Order of two Bloch levels at Γ in a simple cubic lattice with space group Pa3̄

A particle in the infinite continuum has H = −∇² + V, with

V = 1.5 C₁
C₁ = cos(3x + 2z) − cos(3x − 2z) + cyclic

Lengths are in units of a/2π and energies of (2πħ/a)²/2m, for a cube of side a. Reciprocal vectors G = (h, j, l) have integer entries, and |G|² = h² + j² + l².

At Bloch vector k = (0, 0, 0), sector A is even under (x, y, z) → (−x, −y, −z), and odd under (−x + π, y + π, z) and (x + π, y, −z + π). Sector B is even under (−x + π, y + π, z), and odd under (x, −y + π, z + π) and (−x, −y, −z). Bound their lowest levels, E_A and E_B, and Δ = E_B − E_A. “+ cyclic” adds the two images, under x → y → z → x, of all the terms before it in its sum.

Bounds and percentage ranges are rounded outwards (lower limits down, upper ones up), and each term in a sum's upper bound is rounded up. Percentages, and bounds on Δ for this V, come from the printed numbers.

Term by term V ≥ −(1.5×6) = −9, and subdividing the cell proves V ≥ v = −8.18.

Sector A has symmetrized waves of kinetic energy 1, 2, 2, …, of which six are needed.

function | kinetic energy t | mean square
f₁ = cos x | 1 | 1/2
f₂ = sin 2x sin 2z | 8 | 1/4
f₃ = sin x sin 3y | 10 | 1/4
f₄ = cos x sin 2y sin 3z | 14 | 1/8
f₅ = sin 3x sin 3y | 18 | 1/4
f₆ = sin 4x sin 2z | 20 | 1/4

C₁f₁ = −f₂ − f₃ − 2 f₄ − f₅ − f₆
Vf₁ = −1.5 f₂ − 1.5 f₃ − 3 f₄ − 1.5 f₅ − 1.5 f₆

So f₁ has energy θ = 1, and squared couplings (after normalization) w₂ = 1.5²/2 = 1.125, w₃ = 1.5²/2 = 1.125, w₄ = 3²/4 = 2.25, w₅ = 1.5²/2 = 1.125 and w₆ = 1.5²/2 = 1.125. W = V − v is nonnegative with mean 8.18 in f₁, so Cauchy–Schwarz gives W ≥ |Wf₁⟩⟨Wf₁|/⟨f₁, Wf₁⟩ (Aronszajn). This rank-one term lifts the lowest level of −∇² + v from −7.18 to at least E, for any E between that and the next level, −6.18, at which Σ w/(t + v − E) ≤ 8.18²/(E + 7.18) − 8.18. At E = −6.19 the left side is 1.125/6.01 + 1.125/8.01 + 2.25/12.01 + 1.125/16.01 + 1.125/18.01 ≤ 0.188 + 0.141 + 0.188 + 0.071 + 0.063 = 0.651 and the right is at least 59.408, so E_A ≥ −6.19. V averages 0 in f₄, so f₁ + u f₄ has energy (1 − 1.5 u + 3.5 u²)/(1 + 0.25 u²), and u = 0.23 gives E_A ≤ 0.83.

Sector B starts at t = 1, 2, 3, …, of which six are needed.

function | t | mean square
g₁ = sin z | 1 | 1/2
g₂ = sin 2y cos 2z | 8 | 1/4
g₃ = sin 3x cos z | 10 | 1/4
g₄ = sin 2x sin 3y sin z | 14 | 1/8
g₅ = sin 3x cos 3z | 18 | 1/4
g₆ = sin 2y cos 4z | 20 | 1/4

C₁g₁ = −g₂ − g₃ − 2 g₄ + g₅ + g₆
Vg₁ = −1.5 g₂ − 1.5 g₃ − 3 g₄ + 1.5 g₅ + 1.5 g₆

Here θ = 1, and w₂ = 1.5²/2 = 1.125, w₃ = 1.5²/2 = 1.125, w₄ = 3²/4 = 2.25, w₅ = 1.5²/2 = 1.125 and w₆ = 1.5²/2 = 1.125. Now W has mean 8.18, and E = −6.19 lies between −7.18 and −6.18. The sum is 1.125/6.01 + 1.125/8.01 + 2.25/12.01 + 1.125/16.01 + 1.125/18.01 ≤ 0.188 + 0.141 + 0.188 + 0.071 + 0.063 = 0.651, against 8.18²/0.99 − 8.18 ≥ 59.408, so E_B ≥ −6.19. V averages 0 in g₄, so g₁ + u g₄ has energy (1 − 1.5 u + 3.5 u²)/(1 + 0.25 u²), and u = 0.23 gives E_B ≤ 0.83.

So far −7.02 ≤ Δ ≤ 7.02, which leaves the order open. Now let P project on a sector's n functions of least kinetic energy, listed above or not. Ritz's upper bound ignores the rest. Schur's lower bound keeps the couplings to them, but lowers V to −8.18 among them. Aronszajn's lowers W = V + 8.18 ≥ 0 to WP(PWP)⁻¹PW, and also bounds the second level, which Temple's inequality needs.

sector | n | Ritz (upper) | Schur | Aronszajn | Temple | (upper − best lower)/splitting | time
A | 1 | 1.00 | −6.19 | −6.19 | no bound | 5.5×10⁴% | 4 ms
A | 3 | 1.00 | −5.19 | −5.19 | no bound | 4.7×10⁴% | 4 ms
A | 7 | 1.00 | −2.59 | −2.31 | no bound | 2.5×10⁴% | 5 ms
A | 19 | 0.72 | 0.08 | 0.14 | −117.10 | 4409% | 8 ms
A | 43 | 0.48 | 0.35 | 0.36 | −1.65 | 912% | 16 ms
A | 100 | 0.4086 | 0.4026 | 0.4028 | 0.1909 | 44% | 52 ms
A | 218 | 0.40387 | 0.40373 | 0.40374 | 0.39582 | 0.99% | 0.2 s
B | 1 | 1.00 | −6.19 | −6.19 | no bound | 5.5×10⁴% | 5 ms
B | 3 | 1.00 | −4.19 | −4.19 | no bound | 3.9×10⁴% | 37 ms
B | 7 | 1.00 | −2.64 | −2.31 | no bound | 2.5×10⁴% | 5 ms
B | 16 | 0.84 | −0.30 | −0.16 | no bound | 7602% | 7 ms
B | 38 | 0.55 | 0.32 | 0.33 | −3.22 | 1672% | 14 ms
B | 86 | 0.4231 | 0.4151 | 0.4154 | 0.1591 | 59% | 38 ms
B | 193 | 0.41711 | 0.41681 | 0.41681 | 0.40101 | 2.3% | 0.2 s

Hence 0.01294 ≤ Δ ≤ 0.01337, and A is lower. The table's percentages take the splitting as 0.013155.

First-order perturbation theory gives Δ = 0, missing the splitting. Second order gives 1 − 1.125/7 − 1.125/9 − 2.25/13 − 1.125/17 − 1.125/19 ≈ 0.41582 for A, which is provably too high, by 90% to 93% of |Δ|. For B it gives 1 − 1.125/7 − 1.125/9 − 2.25/13 − 1.125/17 − 1.125/19 ≈ 0.41582, which is provably too low, by 7.5% to 9.8% of |Δ|.

With λV in place of V, second order predicts Δ ≈ 0 at every λ.

λ | certified Δ
−1 | [0.0129, 0.0133]
0.25 | [0.000040, 0.000042]
0.5 | [0.000682, 0.000693]
1 | [0.0129, 0.0134]
2 | [0.184, 0.201]
4 | [−0.17, 0.27]